Second-order bounds on the valence population of C in carbon monosulfide

Carbon monosulfide, CS, has a bond of 1.53 Å, with z pointing from C to S. Ĥ is the Coulomb Hamiltonian of 10 electrons (12 more are frozen) in 8 orbitals: 5σ² 6σ² 7σ² 2π⁴ of Hartree–Fock (RHF) in cc-pVTZ, and the 3 virtual combinations closest to the STO-3G space. Its rounded integrals define a finite-basis problem, not the continuum one. Energies are in Eh, with totals counted from E(RHF) = −435.353 Eh. The Fock levels are 5σ −1.102 (59% on S), 6σ −0.691 (67% on S), 7σ −0.469 (78% on C), 2π −0.463 (72% on S), 3π 0.158 (72% on C) and 8σ 0.597 (52% on S). Percentages are uncertified weights of orbitals on atoms and, below, of vectors in excitations i → a of the RHF determinant (only the largest are listed).

ψ is the lowest of 328 ¹A₁ states (in C₂v), and A is the valence population of C, the number of electrons in its atomic orbitals. Operators are projected on these states. Atomic orbitals are the valence STO-3G functions, projected on the active orbitals and Löwdin-orthogonalized. Enclose ⟨A⟩ in ψ with a width quadratic in the error of the trial states φ: the normalized Møller–Plesset wavefunctions through a given order. A sharp floor under the second level may be used. Bounds are rounded outwards. Widths are taken from the printed bounds; other table entries, intermediate steps and diagnostics use unrounded values.

As exceptions, shares of the width and ratios quoted in the text come from the printed numbers. The bound s on the sine of φ's angle to ψ is rounded up.

The one-electron matrix of A has the rounded eigenvalues 0 (×4), 1 (×4). Filling the unrounded ones from either end with 5 pairs gives A₋ = 2 ≤ A ≤ A₊ = 8. The second ¹A₁ level (90% 2π → 3π), rounded down, is β = 0.181. A verified Cholesky factorization of Ĥ − β plus a rank-one term proves that only ψ lies below it (this step needs the whole matrix, and is not timed below). Let E and a be the means in φ, r = (Ĥ − E)φ, σ = ‖r‖ and f = (A − a)φ. By Temple and Eckart, the sine of φ's angle to ψ is at most s = σ/√(σ² + (β − E)²).

For x ⊥ φ, subtracting [Ĥ, |x⟩⟨φ| − |φ⟩⟨x|] from A leaves ⟨A⟩ unchanged since ψ is an eigenstate (the hypervirial theorem). In φ, the mean becomes a′ = a − 2⟨r, x⟩ and the spread ρ = ‖f − Kx‖, where K is Ĥ − E projected off φ. Splitting ψ along and across φ then puts ⟨A⟩ between a′ ∓ 2sρ + s²(A∓ − a′ ∓ 2σ‖x‖), and solving Kx ≈ f removes the term linear in s.

Order 6 has E = −0.0977 and σ = 0.02116, so s = 0.02116/√(0.02116² + 0.2787²) ≈ 0.076. It has a = 4.2566, ‖f‖ = 0.8807 and ⟨r, f⟩ = 0.00173. On f, K has mean 0.94285 and root mean square 1.0177, so the best multiple is x = (0.94285/1.0177²) f = 0.910 f, with ρ = 0.8807×√(1 − (0.94285/1.0177)²) ≈ 0.332. With x minimizing ρ among m vectors f, Kf, …:
m | ms | ρ | ‖x‖ | a′ | 2sρ | lower | upper
0 | – | 0.881 | 0 | 4.2566 | 0.133 | 4.11 | 4.42
1 | 0.3 | 0.332 | 0.802 | 4.2534 | 0.0502 | 4.19 | 4.33
2 | 1 | 0.228 | 0.980 | 4.2543 | 0.0345 | 4.20 | 4.32
4 | 2 | 0.0873 | 1.21 | 4.2529 | 0.0132 | 4.226 | 4.288
8 | 3 | 0.00708 | 1.28 | 4.2531 | 0.00107 | 4.238 | 4.276
16 | 5 | 3.94×10⁻⁵ | 1.28 | 4.2532 | 5.96×10⁻⁶ | 4.239 | 4.275

At m = 8 the bounds are 4.2531 − 0.00107 − 0.00573×(2.253 + 0.054) and 4.2531 + 0.00107 + 0.00573×(3.747 + 0.054). The two terms in ρ are then 5.6% of the width, against 86% at m = 0. The last x is 80% 2π → 3π and 4.9% 5σ → 8σ, and its largest contributions to a′ − a are −0.010 (2π → 3π), 0.0039 (2π³ → 3π³) and 0.0021 (7σ 2π² → 3π² 8σ).

Diagonalization gives 4.2533, from which these errors are counted. Each row uses the first m within 15% of its best width (before clipping to A's range), and the last column divides its width by 0.0888, the distance from RHF's 4.1645 to the uncertified true 4.2533 (A₋ or A₊ marks a bound no better than that):
φ | dimension | σ | s | error of a | of the last a′ | width at m = 0 | m used | lower | upper | relative width
RHF | 1 | 0.374 | 0.901 | −0.089 | 0.057 | 6.0 | 1 | A₋ | A₊ | 68
order 1 | 44 | 0.175 | 0.553 | −0.060 | 0.0014 | 3.9 | 4 | 3.2 | 5.7 | 28
order 2 | 251 | 0.107 | 0.365 | 0.019 | −0.0028 | 2.2 | 8 | 3.90 | 4.80 | 10
order 3 | 328 | 0.0716 | 0.250 | −0.017 | −0.0011 | 1.4 | 8 | 4.09 | 4.51 | 4.7
order 4 | 328 | 0.0484 | 0.172 | 0.0080 | −0.00062 | 0.79 | 8 | 4.17 | 4.37 | 2.3
order 6 | 328 | 0.0212 | 0.0757 | 0.0033 | −0.00011 | 0.31 | 8 | 4.238 | 4.276 | 0.43
order 8 | 328 | 0.00825 | 0.0296 | 0.0011 | −1.6×10⁻⁵ | 0.11 | 8 | 4.2509 | 4.2569 | 0.068

From order 1 to order 8, s falls 19-fold, the plain width 35-fold and the corrected one 420-fold. The RHF value, 4.16453, is first excluded by order 4, and order 8 proves that correlation in this space raises ⟨A⟩ by 0.0863 to 0.0924. The net charge on C, 4 − ⟨A⟩, lies in [−0.2569, −0.2509]. Of the uncertified shift, 0.0888, changes of occupation (chiefly 6σ −0.019, 7σ −0.031, 2π −0.104, 3π +0.136 and 8σ +0.027) supply 0.0475. The other 0.0413 is off-diagonal, A_pq times the density matrix, with its largest terms from 2π–3π (4×0.449×0.0481 ≈ 0.086), 7σ–8σ (2×0.246×(−0.0474) ≈ −0.023) and 5σ–8σ (2×0.401×(−0.0165) ≈ −0.013).

Changing C–S from 1.53 Å, with new orbitals, order 8 gives:
C–S | RHF | range | s | m | ρ | a′ | lower | upper
1.30 Å | 4.44 | [2, 8] | 0.00087 | 16 | 6.2×10⁻⁶ | 4.4911401 | 4.4911382 | 4.4911428
1.80 Å | 3.938 | [2, 8] | 1.00 | 0 | 1.0 | 4.3 | A₋ | A₊
2.10 Å | 3.782 | [2, 8] | no bound | – | – | – | – | –
2.40 Å | 3.742 | [2, 8] | no bound | – | – | – | – | –